Choosing N-representability conditions beyond P, Q and G: 6 electrons in 6 orbitals of the cyanomethyl anion with its C2–C3 bond stretched to 2.10 Å

The cyanomethyl anion (C₂H₂N⁻, SMILES N#C[CH2-], with its heavy atoms numbered from the left), with its C2–C3 bond stretched from 1.35 to 2.10 Å. Bond lengths in Å: C3–H4, C3–H5 1.09. We keep 6 electrons in 6 localized RHF/cc-pVDZ orbitals, and freeze the other 16. Filled in the mean field: 1 = σ(C3–H4), 2 = σ(C3–H5), 3 = sp(C3). Empty: 4 = σ*(C2–C3), 5 = σ*(C3–H4), 6 = σ*(C3–H5).

H = Σ h_pq E_pq + ½ Σ (pq|rs)(E_pq E_rs − δ_qr E_ps), where E_pq = a_p†a_q + b_p†b_q, and a and b annihilate up and down electrons. Our bounds are for this finite model, defined by these rounded integrals, with h_pq = h_qp, (pq|rs) = (qp|rs) = (rs|pq) and all others zero. Repulsion integrals under 15 were replaced by their mean field. All energies are in millihartree.
h11 = −2781, h22 = −2781, h33 = −2344, h44 = −2165, h55 = −1923, h66 = −1923, h12 = −166, h13 = −74, h14 = −45, h15 = −337, h16 = −69, h23 = −74, h24 = −45, h25 = −69, h26 = −337, h34 = 15, h35 = 14, h36 = 14, h45 = −19, h46 = −19, h56 = −2
(11|11) = 686, (11|22) = 387, (11|33) = 438, (11|44) = 447, (11|55) = 632, (11|66) = 399, (22|22) = 686, (22|33) = 438, (22|44) = 447, (22|55) = 399, (22|66) = 632, (33|33) = 552, (33|44) = 475, (33|55) = 442, (33|66) = 442, (44|44) = 584, (44|55) = 454, (44|66) = 454, (55|55) = 632, (55|66) = 410, (66|66) = 632
(13|13) = 34, (14|14) = 35, (15|15) = 151, (16|16) = 19, (23|23) = 34, (24|24) = 35, (25|25) = 19, (26|26) = 151, (34|34) = 34, (35|35) = 26, (36|36) = 26, (45|45) = 30, (46|46) = 30, (56|56) = 21
(11|12) = 15, (11|23) = −15, (11|24) = 23, (11|25) = 35, (11|26) = 86, (11|35) = 21, (11|36) = −28, (11|46) = 37, (22|12) = 15, (22|13) = −15, (22|14) = 23, (22|15) = 86, (22|16) = 35, (22|35) = −28, (22|36) = 21, (22|45) = 37, (33|13) = 34, (33|15) = 93, (33|23) = 34, (33|26) = 93, (33|34) = −15, (33|45) = 17, (33|46) = 17, (33|56) = −29, (44|12) = 16, (44|14) = −16, (44|15) = 111, (44|24) = −16, (44|26) = 111, (44|34) = −22, (44|56) = −27, (55|25) = 27, (55|26) = 94, (55|35) = 17, (55|36) = −19, (55|46) = 30, (66|15) = 94, (66|16) = 27, (66|35) = −19, (66|36) = 17, (66|45) = 30
(13|35) = 22, (14|24) = 17, (14|45) = 27, (15|26) = 37, (16|56) = 15, (23|36) = 22, (24|46) = 27, (25|56) = 15

How cheaply can we bound the energy E of the lowest singlet to within 1? The variational 2-RDM (two-electron reduced density matrix) lower bound, or bootstrap, is a semidefinite program. Its unknowns are the one- and two-body moments (expectation values), and it minimizes ⟨H⟩ under conditions that the true state meets. The moments that it finds, the minimizer, need not be those of any state. They can be taken real, and averaged over spin rotations. We start with the sum rules ⟨N⟩ = 6, ⟨E_pq N⟩ = 6⟨E_pq⟩ and ⟨S²⟩ = 0, and with ⟨O†O⟩ ≥ 0 for every O that removes two electrons (the P condition), adds two (Q) or moves one (G). At each step we try further conditions, going on to larger ones, up to a limit, if none gains much. We shortlist them by their results, and from that list keep the cheapest that meets the target, or else the cheapest that gains at least two thirds as much as the best.

For orbital 1, say, α1 = a1†a1, β1 = b1†b1, α1′ = 1 − α1, n1 = E11, m1 = 2 − n1, S1 is its spin, and z1, s1 and d1 project on zero, single and double occupation. A configuration lists the number of electrons in each orbital. The upper bound comes from a truncated configuration-interaction (CI) trial state, here CISD (up to two electrons moved from 222000), at −9006.16. Its main configurations, with their weights rounded down, are 222000 97.5%, 022020 0.74%, 202002 0.74%, 220200 0.56%, 112011 0.08%, 202200 0.03%. We build several such states with the help of full CI, which is affordable here, and pick one with a small error. Full CI also guides the search, by showing how much is left to gain. Numbers are computed in floating point unless they are called proved. Proved bounds are rounded outwards. Unproved energies and gains can be off by 1 in their last digit, as we round them so that they add up. Working uses the printed numbers, an expectation value given without working uses the unrounded moments, and a 0 may be a small number rounded.

Step 1. P, Q and G give −9010.70, which leaves a gap of 4.54. We show a few of the moments, rounded, in units of 10⁻⁴. We mostly pick ones that differ a lot from the trial state's, or that a test below depends on.
moment | meaning | trial state | minimizer
m3 | holes in sp(C3) | 134 | 218
n4 | electrons in σ*(C2–C3) | 148 | 230
m2n6 | holes in σ(C3–H5) times electrons in σ*(C3–H5) | 313 | 392
m3n4 | holes in sp(C3) times electrons in σ*(C2–C3) | 241 | 401
E32² | a pair from σ(C3–H5) to sp(C3) | 62 | 114
E51² | a pair from σ(C3–H4) to σ*(C3–H4) | −1707 | −1851
E62² | a pair from σ(C3–H5) to σ*(C3–H5) | −1707 | −1851
Against the trial state, the minimizer changes the terms of H that move no electrons by +7.2. Among the others, it saves most on moving a pair from σ(C3–H4) to σ*(C3–H4) (−2.2), then a pair from σ(C3–H5) to σ*(C3–H5) (−2.2), then a pair from σ(C3–H4) to σ*(C2–C3) (−0.9).
With K = n4 + n5 + n6 electrons excited, ⟨K(K − 1)⟩/⟨K⟩ would be 1 for double excitations alone. It is 1.00 in the trial state and 1.79 in the minimizer, whose excitations come in larger bunches.

Erdahl's T1 condition is ⟨O†O + OO†⟩ ≥ 0 for any sum O of products of three annihilators. The three-body terms cancel. T2 is like T1, but for products of a creator followed by two annihilators. The negative eigenvalues of the whole T1 matrix, over spin orbitals, add up to −984 in those units, with most weight on products of the orbitals 156 (7%), 256 (7%), 125 (6%) and 126 (6%). Those of T2 add up to −4712, led by 4†15 (3%), 4†26 (3%), 3†15 (3%) and 3†26 (3%).

To find the numbered tests, we scan thousands of simple inequalities at the minimizer, and pick a few that it breaks, favouring short ones with a large estimated gain. For contrast, we sometimes add one that it meets.

(1) This tests the amplitude for moving a pair from σ(C3–H5) to sp(C3) with the T1 operators u = a2b2a6, v = a3b3a6 and w = a1b1a6, writing (u,v) for ⟨u†v + vu†⟩.
(u,u) = ⟨α2β2α6 + α2′β2′α6′⟩ = ⟨½ n6 + z2 − ½ m2n6⟩ = ½(204) + 100 − ½(392) = 6
(v,v) = ⟨α3β3α6 + α3′β3′α6′⟩ = ⟨½ n6 + z3 − ½ m3n6⟩ = ½(204) + 102 − ½(90) = 159
(w,w) = ⟨α1β1α6 + α1′β1′α6′⟩ = ⟨½ n6 + z1 − ½ m1n6⟩ = ½(204) + 100 − ½(92) = 156
(u,v) = ⟨a3†b3†b2a2⟩ = ⟨½ E32²⟩ = ½(114) = 57
(u,w) = ⟨a2†b2†b1a1⟩ = ⟨½ E21²⟩ = ½(71) = 35.5
(v,w) = ⟨a3†b3†b1a1⟩ = ⟨½ E31²⟩ = ½(114) = 57
For O = 8u − 2v − w, (O,O) = 64(6) + 4(159) + 156 − 32(57) − 16(35.5) + 4(57) = −988, which is impossible. The trial state gives 141.

(2) An orbital that is empty or doubly occupied acts as a spin ½ (Anderson's pseudospin), which adding a pair flips. W = ¼[(n4 − 1)(n6 − 1) + (E46² + E64²)] is a product of the pseudospins of σ*(C2–C3) and σ*(C3–H5). It is ¼ or −¾ if neither is singly occupied, and otherwise 0. So W ≤ ¼(1 − s4).
⟨¼(1 − s4) − W⟩ = ⟨¼ n6 + ½ d4 − ¼ n4n6 − ½ E64²⟩ = ¼(204) + ½(107) − ¼(94) − ½(109) = 26.5, so it holds. The trial state gives 48.

T2′ extends T2 by letting each of its two squares add its own single annihilators, on any of the same orbitals, to O. Braces limit O to some orbitals. Three sets in braces give the orbitals for each of O's three factors. Doublet or quartet limits O to that spin.
A condition's cost is its number of Lagrange multipliers: one for an equation or inequality, and r(r + 1)/2 for each spin block with r rows, which makes 2034 for P, Q and G. Its least eigenvalue is that of its matrix at the current minimizer, in the moments' units, with a row for each distinct product of operators. Its gain is the rise in the bound when we add it and solve again.
To search for good orbitals for a type of condition, we estimate the gains of many choices, solve with up to three of the most promising, and list the best. Other candidates may just take the orbitals of a numbered test. In all we solve with 13 conditions, and list 5.
condition | cost | least eigenvalue | gain
(1) alone | 1 | – | 0.29
quartet T2 on {1,2,3,4,5}†{1,5}{4,5} | 120 | −19 | 0.53
T1 on {1,2,5,6} | 220 | −24 | 0.62
T1 on {1,2}{5,6}{1,2,3,5,6} | 336 | −26 | 1.01
T2′ on {1,2}†{1,2}{5,6} | 336 | −22 | 0.71
We keep T1 on {1,2}{5,6}{1,2,3,5,6}, and the gap falls to 3.53.

Step 2.
moment | meaning | trial state | minimizer
m3 | holes in sp(C3) | 134 | 229
n4 | electrons in σ*(C2–C3) | 148 | 246
m2n6 | holes in σ(C3–H5) times electrons in σ*(C3–H5) | 313 | 369
E32² | a pair from σ(C3–H5) to sp(C3) | 62 | 104
E51² | a pair from σ(C3–H4) to σ*(C3–H4) | −1707 | −1817
⟨K(K − 1)⟩/⟨K⟩ is 1.71, against 1.00 in the trial state.

The negative eigenvalues of T1 add up to −593, led by 344 (7%), 125 (6%), 126 (6%) and 156 (6%). Those of T2 add up to −3125, led by 4†15 (3%), 4†26 (3%), 1†34 (3%) and 2†34 (3%).

(3) This tests the amplitude for moving a pair from σ(C3–H5) to sp(C3) with the T1 operators u = a2b2a6, v = a2a6b6 and w = a3b3a6.
(u,u) = ⟨α2β2α6 + α2′β2′α6′⟩ = ⟨½ n6 + z2 − ½ m2n6⟩ = ½(199) + 94 − ½(369) = 9
(v,v) = ⟨α2α6β6 + α2′α6′β6′⟩ = ⟨½ m2 + d6 − ½ m2n6⟩ = ½(207) + 93 − ½(369) = 12
(w,w) = ⟨α3β3α6 + α3′β3′α6′⟩ = ⟨½ n6 + z3 − ½ m3n6⟩ = ½(199) + 105 − ½(104) = 152.5
(u,v) = ⟨b6†b2α2′ − b6†b2α6⟩ = ⟨−½ E62n6 + ½ E62m2⟩ = −½(−1) + ½(−5) = −2
(u,w) = ⟨a3†b3†b2a2⟩ = ⟨½ E32²⟩ = ½(104) = 52
(v,w) = ⟨−a2†b6†b3a3⟩ = ⟨−½ E23E63⟩ = −½(−2) = 1
For O = 4u + v − w, (O,O) = 16(9) + 12 + 152.5 + 8(−2) − 8(52) − 2(1) = −125.5, which is impossible. The trial state gives 44. Mixing in 125.5/169.5 ≈ 74% of the trial state would repair it, so alone it can close at most that much of the gap.

We can ask that a few orbitals have a positive reduced density matrix, with only the electron numbers and spins that the other orbitals can complete. Its higher moments are new unknowns, shared with any other condition on those orbitals. A density matrix has a row for each allowed state. Higher moments are chosen to make the least eigenvalue as large as possible, even where kept conditions share them.
We solve with 24 conditions, and list 11.
condition | cost | least eigenvalue | gain
(3) alone | 1 | – | 0.15
quartet T1 on {1,2,4,5,6} | 55 | −2.6 | 0.03
density matrix of {2,3,6} | 105 | −1.1 | 0.27
T2′ on {4,5}†{1}{4,5} | 115 | −8.7 | 0.10
quartet T1 | 210 | −7.1 | 0.12
T1 on {1,2,3,4} | 220 | −16 | 0.30
quartet T2 on {1,2,3,5}†{1,3,6}{2,3,6} | 300 | −16 | 0.48
T2′ on {1,2}†{1,2}{5,6} | 336 | −9.0 | 0.15
density matrix of {1,2,3,4} | 860 | −0.95 | 1.33
T1 on {1,2,3,4,5} | 875 | −19 | 0.91
T2′ on {1,4,6}†{2,6}{1,2,4} | 981 | −16 | 0.43
We keep the density matrix of {1,2,3,4}, and the gap falls to 2.20.

Step 3.
moment | meaning | trial state | minimizer
m3 | holes in sp(C3) | 134 | 204
n4 | electrons in σ*(C2–C3) | 148 | 223
m1n5 | holes in σ(C3–H4) times electrons in σ*(C3–H4) | 313 | 353
E31² | a pair from σ(C3–H4) to sp(C3) | 62 | 84
E51² | a pair from σ(C3–H4) to σ*(C3–H4) | −1707 | −1783
⟨K(K − 1)⟩/⟨K⟩ is 1.45, against 1.00 in the trial state.

The negative eigenvalues of T1 add up to −359, led by 125 (9%), 126 (9%), 345 (8%) and 346 (8%). Those of T2 add up to −1779, led by 5†26 (4%), 6†15 (4%), 4†15 (3%) and 4†26 (3%).

(4) This tests the amplitude for moving a pair from σ(C3–H4) to sp(C3) with the T1 operators u = a1b1a5, v = a1a5b5, w = a3b3a5 and x = a2b2a5.
(u,u) = ⟨α1β1α5 + α1′β1′α5′⟩ = ⟨½ n5 + z1 − ½ m1n5⟩ = ½(194) + 90 − ½(353) = 10.5
(v,v) = ⟨α1α5β5 + α1′α5′β5′⟩ = ⟨½ m1 + d5 − ½ m1n5⟩ = ½(203) + 89 − ½(353) = 14
(w,w) = ⟨α3β3α5 + α3′β3′α5′⟩ = ⟨½ n5 + z3 − ½ m3n5⟩ = ½(194) + 96 − ½(70) = 158
(x,x) = ⟨α2β2α5 + α2′β2′α5′⟩ = ⟨½ n5 + z2 − ½ m2n5⟩ = ½(194) + 90 − ½(60) = 157
(u,v) = ⟨b5†b1α1′ − b5†b1α5⟩ = ⟨−½ E51n5 + ½ E51m1⟩ = −½(0) + ½(−6) = −3
(u,w) = ⟨a3†b3†b1a1⟩ = ⟨½ E31²⟩ = ½(84) = 42
(u,x) = ⟨a2†b2†b1a1⟩ = ⟨½ E21²⟩ = ½(59) = 29.5
(v,w) = ⟨−a1†b5†b3a3⟩ = ⟨−½ E13E53⟩ = −½(−5) = 2.5
(v,x) = ⟨−a1†b5†b2a2⟩ = ⟨−½ E12E52⟩ = −½(2) = −1
(w,x) = ⟨a3†b3†b2a2⟩ = ⟨½ E32²⟩ = ½(84) = 42
For O = 9u + 2v − 2w − x, (O,O) = 81(10.5) + 4(14) + 4(158) + 157 + 36(−3) − 36(42) − 18(29.5) − 8(2.5) − 4(−1) + 4(42) = −303.5, which is impossible. The trial state gives 168.

We solve with 11 conditions, and list 6.
condition | cost | least eigenvalue | gain
T1 on {5}{1,2,3}{1,2,3,5} | 84 | −3.8 | 0.07
T2′ on {4,5,6}†{2}{4,6} | 231 | −11 | 0.08
quartet T2 on {4,5,6}†{1,4,5,6}{2,4,5,6} | 465 | −15 | 0.38
density matrix of {1,2,3,5} | 860 | −0.26 | 0.45
T1 on {1,2,3,4,5} | 875 | −11 | 0.31
T1 on {1,2,4,5,6} | 875 | −19 | 0.47
We keep quartet T2 on {4,5,6}†{1,4,5,6}{2,4,5,6}, and the gap falls to 1.82.

Step 4.
moment | meaning | trial state | minimizer
m3 | holes in sp(C3) | 134 | 186
n4 | electrons in σ*(C2–C3) | 148 | 204
m1n5 | holes in σ(C3–H4) times electrons in σ*(C3–H4) | 313 | 349
E31² | a pair from σ(C3–H4) to sp(C3) | 62 | 78
E51² | a pair from σ(C3–H4) to σ*(C3–H4) | −1707 | −1784
Against the trial state, the minimizer changes the terms of H that move no electrons by +5.00. Among the others, it saves most on moving a pair from σ(C3–H4) to σ*(C3–H4) (−1.17), then a pair from σ(C3–H5) to σ*(C3–H5) (−1.17), then a pair from sp(C3) to σ*(C2–C3) (−0.67).
⟨K(K − 1)⟩/⟨K⟩ is 1.29, against 1.00 in the trial state.

The negative eigenvalues of T1 add up to −145, led by 145 (8%), 246 (8%), 135 (7%) and 236 (7%). Those of T2 add up to −761, led by 1†26 (5%), 2†15 (5%), 5†15 (4%) and 6†26 (4%).

(5) This tests the amplitude for moving a pair from σ(C3–H4) to sp(C3) with the T1 operators u = a1b1a5, v = a1a2b6, w = a1b2a6 and x = a3b3a5.
(u,u) = ⟨α1β1α5 + α1′β1′α5′⟩ = ⟨½ n5 + z1 − ½ m1n5⟩ = 10
(v,v) = ⟨α1α2β6 + α1′α2′β6′⟩ = ⟨½ n6 + ¼ m1m2 − ¼ m1n6 − ¼ m2n6 + ⅓ S1·S2 − ⅓ S1·S6 − ⅓ S2·S6⟩ = 10
(w,w) = ⟨α1β2α6 + α1′β2′α6′⟩ = ⟨½ n6 + ¼ m1m2 − ¼ m1n6 − ¼ m2n6 − ⅓ S1·S2 + ⅓ S1·S6 − ⅓ S2·S6⟩ = 14
(x,x) = ⟨α3β3α5 + α3′β3′α5′⟩ = ⟨½ n5 + z3 − ½ m3n5⟩ = 158
(u,v) = ⟨−a2†b6†b1a5⟩ = ⟨−⅙ E21E65 − ⅓ E61E25⟩ = 5
(u,w) = ⟨a6†b2†b1a5⟩ = ⟨⅓ E21E65 + ⅙ E61E25⟩ = −5
(u,x) = ⟨a3†b3†b1a1⟩ = ⟨½ E31²⟩ = 39
(v,w) = ⟨−a2†b6†b2a6⟩ = ⟨⅔ S2·S6⟩ = −4
(v,x) = 0
(w,x) = 0
For O = 8u − 3v + 2w − 2x, (O,O) = 64(10) + 9(10) + 4(14) + 4(158) − 48(5) + 32(−5) − 32(39) − 12(−4) + 12(0) − 8(0) = −182, which is impossible. The trial state gives 131. So alone it can close at most 182/313 ≈ 58% of the gap.

We solve with 11 conditions, and list 9.
condition | cost | least eigenvalue | gain
(5) alone | 1 | – | 0.04
T1 on {1,3}{5,6}{1,2,3} | 157 | −2.5 | 0.05
quartet T1 | 210 | −2.2 | 0.06
quartet T2 on {1,2,5,6} | 300 | −3.7 | 0.10
T1 on {1,2,3}{1,3,5,6}{2,3,5,6} | 796 | −5.0 | 0.25
T1 on {1,2,3,5,6} | 875 | −5.1 | 0.27
T1 on {1,2,4,5,6} | 875 | −4.8 | 0.19
density matrices of {1,2,3,6} and {1,2,5,6} | 1720 | −0.24 | 0.68
quartet T2 on {1,2,3,4,5,6}†{1,3,5,6}{2,3,5,6} | 1830 | −6.2 | 0.48
We keep the density matrices of {1,2,3,6} and {1,2,5,6}, and the gap falls to 1.14.

Step 5.
moment | meaning | trial state | minimizer
m3 | holes in sp(C3) | 134 | 174
n4 | electrons in σ*(C2–C3) | 148 | 193
m3n4 | holes in sp(C3) times electrons in σ*(C2–C3) | 241 | 313
E51² | a pair from σ(C3–H4) to σ*(C3–H4) | −1707 | −1773
E62² | a pair from σ(C3–H5) to σ*(C3–H5) | −1707 | −1771

The negative eigenvalues of T1 add up to −59, led by 135 (12%), 236 (12%), 145 (12%) and 246 (9%). Those of T2 add up to −301, led by 3†15 (6%), 4†15 (5%), 5†15 (4%) and 2†15 (3%).

We solve with 7 conditions, and list 4.
condition | cost | least eigenvalue | gain
quartet T1 | 210 | −1.7 | 0.01
T1 on {1,2,3,4,5} | 875 | −3.9 | 0.06
quartet T2 on {1,2,3,4,5,6}†{1,3,5,6}{2,3,5,6} | 1830 | −4.2 | 0.07
all of T1 | 2695 | −4.8 | 0.17
We keep all of T1, and the gap falls to 0.97.

These five additions cost 6076, and meet the target. Leaving out each addition in turn would lose 0.00, 0.09, 0.01, 0.26 and 0.17. So quartet T2 on {4,5,6}†{1,4,5,6}{2,4,5,6}, the costliest that the target can spare, could now be dropped, which would save 465 and leave a gap of 0.98. For comparison, P, Q and G would leave 1.46 with all of T1 at a cost of 2695, or 0.66 with all of T2′ at a cost of 30201.

For the conditions that we kept, the Lagrange multipliers write H as a constant plus terms with nonnegative expectation values (a sum-of-squares certificate, too long to print). Rounding them and the trial state, checking in exact arithmetic and rounding the result outwards proves −9007.13 ≤ E ≤ −9006.15.
Evaluating the certificate in the trial state shows where the remaining gap is, rounded so as to add up: 0.07 in P, 0.15 in Q, 0.43 in G, 0.09 in the density matrix of {1,2,3,4}, 0.01 in quartet T2 on {4,5,6}†{1,4,5,6}{2,4,5,6}, 0.12 in the density matrices of {1,2,3,6} and {1,2,5,6} and 0.10 in all of T1. The other condition has under 0.01. Full CI gives −9006.78, so 0.62 of the gap is the trial state's own error.